The curvature of the energy in N for the Bose–Hubbard model on a square pyramid

The bonds ⟨ij⟩ are 1–2, 1–4, 1–5, 2–3, 2–5, 3–4, 3–5, 4–5. N bosons have H = −Σ t(bᵢ†bⱼ + bⱼ†bᵢ) + Σ U nᵢ(nᵢ − 1)/2. With E(N) the lowest eigenvalue, is G = E(N + 1) + E(N − 1) − 2E(N) positive?
  (a) N = 2; t = 1 on 1–2, 1–4, 2–3, 3–4 and 2 elsewhere; U = 6 on site 5 and −2 elsewhere
  (b) N = 2; t = 1; U = 1

Bounds are rounded outwards (lower ones down, upper ones up). Percentages come from the rounded numbers as printed.

(a) Take N = 1. Use the symmetric wavefunction ψ of the N positions, labelled by the sites' occupations. A hop from a site with n bosons then carries a factor n. No off-diagonal element is positive, so by Perron–Frobenius some ground state is nonnegative and has every symmetry. Up to the site permutations (1 2 3 4) and (1 3), the amplitudes (with their weights) are ψ₁ on 10000 (4), ψ₂ on 00001 (1). The weight w counts the configurations that share an amplitude, times N!/Π nᵢ!. H is symmetric for the squared norm Σ wψ², and ⟨H⟩ = Σ wψ(Hψ)/Σ wψ². On the amplitudes, H acts as
  (Hψ)₁ = −2ψ₁ − 2ψ₂
  (Hψ)₂ = −8ψ₁
For any positive ψ, the lowest level is a weighted average of the entry-by-entry ratios Hψ/ψ, as the overlap of ψ with that nonnegative ground state shows. So the least ratio is a lower bound (Barta), while ⟨H⟩ is an upper bound. ψ = (16, 25) gives Hψ = (−82, −128), with ratios −5.125, −5.12. The least gives E(1) ≥ −41/8 = −5.125, and ⟨H⟩ = (−5248 − 3200)/(1024 + 625) = −8448/1649 ≤ −5.1231.

Take N = 2. The amplitudes (with their weights) are ψ₁ on 20000 (4), ψ₂ on 11000 (8), ψ₃ on 10100 (4), ψ₄ on 10001 (8), ψ₅ on 00002 (1). Now
  (Hψ)₁ = −2ψ₁ − 4ψ₂ − 4ψ₄
  (Hψ)₂ = −2ψ₁ − 2ψ₃ − 4ψ₄
  (Hψ)₃ = −4ψ₂ − 4ψ₄
  (Hψ)₄ = −2ψ₁ − 4ψ₂ − 2ψ₃ − 2ψ₄ − 2ψ₅
  (Hψ)₅ = −16ψ₄ + 6ψ₅
ψ = (6, 5, 5, 7, 7) gives Hψ = (−60, −50, −48, −70, −70), with ratios −10, −10, −9.6, −10, −10. The least gives E(2) ≥ −10, and ⟨H⟩ = (−1440 − 2000 − 960 − 3920 − 490)/(144 + 200 + 100 + 392 + 49) = −1762/177 ≤ −9.9548.

Take N = 3. The amplitudes (with their weights) are ψ₁ on 30000 (4), ψ₂ on 21000 (24), ψ₃ on 20100 (12), ψ₄ on 20001 (12), ψ₅ on 11100 (24), ψ₆ on 11001 (24), ψ₇ on 10101 (12), ψ₈ on 10002 (12), ψ₉ on 00003 (1). Now
  (Hψ)₁ = −6ψ₁ − 6ψ₂ − 6ψ₄
  (Hψ)₂ = −ψ₁ − 4ψ₂ − ψ₃ − 2ψ₄ − 2ψ₅ − 4ψ₆
  (Hψ)₃ = −2ψ₂ − 2ψ₃ − 2ψ₄ − 4ψ₅ − 4ψ₇
  (Hψ)₄ = −2ψ₁ − 4ψ₂ − 2ψ₃ − 2ψ₄ − 4ψ₆ − 4ψ₈
  (Hψ)₅ = −2ψ₂ − 2ψ₃ − 2ψ₅ − 4ψ₆ − 2ψ₇
  (Hψ)₆ = −4ψ₂ − 2ψ₄ − 4ψ₅ − 2ψ₇ − 4ψ₈
  (Hψ)₇ = −4ψ₃ − 4ψ₅ − 4ψ₆ − 4ψ₈
  (Hψ)₈ = −4ψ₄ − 8ψ₆ − 4ψ₇ + 4ψ₈ − 2ψ₉
  (Hψ)₉ = −24ψ₈ + 18ψ₉
ψ = (35, 23, 21, 30, 18, 24, 23, 23, 17) gives Hψ = (−528, −340, −312, −452, −266, −362, −344, −346, −246), with ratios of about −15.09, −14.78, −14.86, −15.07, −14.78, −15.08, −14.96, −15.04, −14.47. The least gives E(3) ≥ −528/35 ≥ −15.0858, and ⟨H⟩ = (−73920 − 187680 − 78624 − 162720 − 114912 − 208512 − 94944 − 95496 − 4182)/(4900 + 12696 + 5292 + 10800 + 7776 + 13824 + 6348 + 6348 + 289) ≤ −14.9545.

Hence G ≥ −15.0858 − 5.125 − 2·(−9.9548) = −0.3012 and G ≤ −14.9545 − 5.1231 − 2·(−10) = −0.0776, a range of 135% of the uncertified numerical value −0.166. So G < 0, and N = 2 minimizes E − μN at no chemical potential μ.

(b) Take N = 1. Up to the site permutations (1 2 3 4) and (1 3), the amplitudes (with their weights) are ψ₁ on 10000 (4), ψ₂ on 00001 (1). Now
  (Hψ)₁ = −2ψ₁ − ψ₂
  (Hψ)₂ = −4ψ₁
ψ = (17, 21) gives Hψ = (−55, −68), with ratios of about −3.24, −3.24. The least gives E(1) ≥ −68/21 ≥ −3.2381, and ⟨H⟩ = (−3740 − 1428)/(1156 + 441) = −5168/1597 ≤ −3.2360.

Take N = 2. The amplitudes (with their weights) are ψ₁ on 20000 (4), ψ₂ on 11000 (8), ψ₃ on 10100 (4), ψ₄ on 10001 (8), ψ₅ on 00002 (1). Now
  (Hψ)₁ = ψ₁ − 4ψ₂ − 2ψ₄
  (Hψ)₂ = −2ψ₁ − 2ψ₃ − 2ψ₄
  (Hψ)₃ = −4ψ₂ − 2ψ₄
  (Hψ)₄ = −ψ₁ − 2ψ₂ − ψ₃ − 2ψ₄ − ψ₅
  (Hψ)₅ = −8ψ₄ + ψ₅
ψ = (23, 26, 27, 32, 36) gives Hψ = (−145, −164, −168, −202, −220), with ratios of about −6.30, −6.31, −6.22, −6.31, −6.11. The least gives E(2) ≥ −101/16 = −6.3125, and ⟨H⟩ = (−13340 − 34112 − 18144 − 51712 − 7920)/(2116 + 5408 + 2916 + 8192 + 1296) ≤ −6.2840.

Take N = 3. The amplitudes (with their weights) are ψ₁ on 30000 (4), ψ₂ on 21000 (24), ψ₃ on 20100 (12), ψ₄ on 20001 (12), ψ₅ on 11100 (24), ψ₆ on 11001 (24), ψ₇ on 10101 (12), ψ₈ on 10002 (12), ψ₉ on 00003 (1). Now
  (Hψ)₁ = 3ψ₁ − 6ψ₂ − 3ψ₄
  (Hψ)₂ = −ψ₁ − ψ₂ − ψ₃ − ψ₄ − 2ψ₅ − 2ψ₆
  (Hψ)₃ = −2ψ₂ + ψ₃ − ψ₄ − 4ψ₅ − 2ψ₇
  (Hψ)₄ = −ψ₁ − 2ψ₂ − ψ₃ + ψ₄ − 4ψ₆ − 2ψ₈
  (Hψ)₅ = −2ψ₂ − 2ψ₃ − 2ψ₅ − 2ψ₆ − ψ₇
  (Hψ)₆ = −2ψ₂ − 2ψ₄ − 2ψ₅ − 2ψ₇ − 2ψ₈
  (Hψ)₇ = −2ψ₃ − 2ψ₅ − 4ψ₆ − 2ψ₈
  (Hψ)₈ = −2ψ₄ − 4ψ₆ − 2ψ₇ − ψ₈ − ψ₉
  (Hψ)₉ = −12ψ₈ + 3ψ₉
ψ = (21, 26, 27, 31, 30, 35, 36, 38, 38) gives Hψ = (−186, −235, −248, −285, −272, −322, −330, −350, −342), with ratios of about −8.86, −9.04, −9.19, −9.19, −9.07, −9.2, −9.17, −9.21, −9. The least gives E(3) ≥ −175/19 ≥ −9.2106, and ⟨H⟩ = (−15624 − 146640 − 80352 − 106020 − 195840 − 270480 − 142560 − 159600 − 12996)/(1764 + 16224 + 8748 + 11532 + 21600 + 29400 + 15552 + 17328 + 1444) ≤ −9.1438.

Hence G ≥ −9.2106 − 3.2381 − 2·(−6.284) = 0.1193 and G ≤ −9.1438 − 3.236 − 2·(−6.3125) = 0.2452, a range of 67% of the numerical value 0.188. So G > 0, and at any chemical potential μ strictly between −3.0459 and −2.9266, E − μN is lower at N = 2 than at 1 or 3.